23 + 10 unequal charges on the sphere S² with the long-range repulsion −r

33 classical particles lie on the unit sphere in ℝ³: 23 of kind A with charge q = 1 and 10 of kind B with charge q = 10. A pair at chord distance r has the energy qq′ times −r. Enclose the lowest total energy E₀.

Bounds are rounded outwards (lower ones down, upper ones up). Unless stated otherwise, gaps come from the printed bounds, and shares of the gap are rounded so that they add up.

With t = x·y = 1 − r²/2, two unit charges have f(t) = −(2 − 2t)^(1/2). The zonal polynomials of S² are P₁ = t, P₂ = (3t² − 1)/2, P₃ = (5t³ − 3t)/2, P₄ = (35t⁴ − 30t² + 3)/8, … By the addition theorem, Σ_ij z_i z_j P_k(t_ij) ≥ 0 for any weights z.

First take z = q. Then any h = Σ c_k P_k ≤ f with c₁, c₂, … ≥ 0 gives E₀ ≥ [15129c₀ − 1023h(1)]/2, as Σq = 123 and Σq² = 1023. That is the Delsarte–Yudin problem for M = 5043/341 ≈ 14.789 equal particles. If their low multipoles vanished, a particle's partners would have Σ t^j = M⟨t^j⟩ − 1, with the uniform average ⟨t^j⟩, that is −1, 3.9296, −1, 1.9578, −1, 1.1127, … The best h of degree m touches f at the nodes t of their Gauss or Radau rule, with weights w, and proves 511.5 Σ w f. The table uses the unrounded t and w.
m | t (w) | f(t) | lower bound
1 | −0.073 (13.79) | −1.465 | −10330
2 | −1 (3.38), 0.229 (10.41) | −2.000, −1.242 | −10071
3 | −0.622 (6.63), 0.437 (7.16) | −1.801, −1.062 | −9995.7
4 | −1 (1.4), −0.388 (6.62), 0.515 (5.77) | −2.000, −1.666, −0.9847 | −9980.8
5 | −0.839 (3), −0.226 (5.67), 0.547 (5.12) | −1.918, −1.566, −0.9521 | −9977.45

A single h touches f at the same t for all pairs, whatever their charges. Instead give pairs of the kinds a and b their own h_ab = c_ab + Σ G_k[a, b] P_k ≤ f. If the matrices G_k are positive semidefinite, each multipole term T_k = ½ Σ_ij q_i q_j G_k[a_i, a_j] P_k(t_ij) is nonnegative, and E is a constant plus Σ_pairs qq′(f − h_ab) + Σ T_k. A certificate of degree 4, checked in interval arithmetic, is
h_AA = −1.34303 + 0.7902 P₁ + 0.1734 P₂ + 0.0731 P₃ + 0.0328 P₄
h_AB = −1.34241 + 0.7789 P₁ + 0.1591 P₂ + 0.0536 P₃ + 0.0158 P₄
h_BB = −1.34552 + 0.7678 P₁ + 0.146 P₂ + 0.0413 P₃ + 0.0085 P₄
The G_k pass an exact positivity test, with determinants 3.0×10⁻⁵, 3.6×10⁻⁶, 0.00015, 2.9×10⁻⁵. The constant is qq′c_ab for each pair, less ½q² Σ_k G_k[a, a] for each particle:
E₀ ≥ 253 × (−1.34303) + 2300 × (−1.34241) + 4500 × (−1.34552) − 11.5 × 1.0695 − 500 × 0.9636 = −9976.26884.

Semidefinite programs give the best certificates. The middle columns are the dual optimum's nearest shell with at least 0.05 partners, as t (partners), and are uncertified.
degree | A around A | A around B | B around B | lower bound | seconds
1 | 0.054 (22) | −0.023 (23) | −0.105 (9) | −10328 | 0.09
2 | 0.407 (18.38) | 0.298 (16.83) | 0.179 (6.89) | −10067.4 | 0.1
4 | 0.774 (14.71) | 0.601 (7.48) | 0.423 (4.39) | −9976.07 | 0.2
7 | 0.893 (9.16) | 0.657 (5.52) | 0.434 (4.31) | −9969.63 | 0.4
10 | 0.929 (7.13) | 0.68 (3.4) | 0.451 (4.28) | −9968.263 | 0.5
16 | 0.951 (4.47) | 0.687 (3.02) | 0.453 (4.27) | −9967.995 | 0.8
24 | 0.952 (4.26) | 0.691 (2.95) | 0.453 (4.27) | −9967.986 | 1.2

The best of 800 numerical descents (point group C2v) has its nearest pairs in these ranges (up to four in a row).
pairs | t (partners) | energy of all such pairs
A around A | 0.96 to 0.76 (10.17), 0.69 to 0.3 (7.74), 0.2 to 0.17 (1.22), 0.1 to 0.05 (1.04) | −206.389
A around B | 0.72 to 0.7 (2.4), 0.52 to 0.48 (2.2), 0.41 (0.4), 0.26 to 0.16 (3.2) | −3368.629
B around B | 0.46 to 0.44 (4.2), −0.43 to −0.48 (4), −1 (0.8) | −6392.792
So −9967.986 ≤ E₀ ≤ −9967.810. Relative to the correlation energy (the 563.8 saved over random positions), the gap is 1.7% with a single h of degree 5, and with matrices 64% at degree 1, 18% at 2, 1.5% at 4, 0.32% at 7, 0.080% at 10, 0.033% at 16 and 0.031% at 24.

From unrounded values, the last gap comes from f − h on AA pairs (24%), f − h on AB pairs (14%), T₁₀ (13%), T₁₁ (8%) and other terms, each no larger (41% in all). In the degree-24 certificate, the top eigenvectors of G₁, G₂, …, times the charges, weight a B 9.82, 8.93, 7.28, 4.94, 2.12, 0.06 times as much as an A, against the charge ratio 10.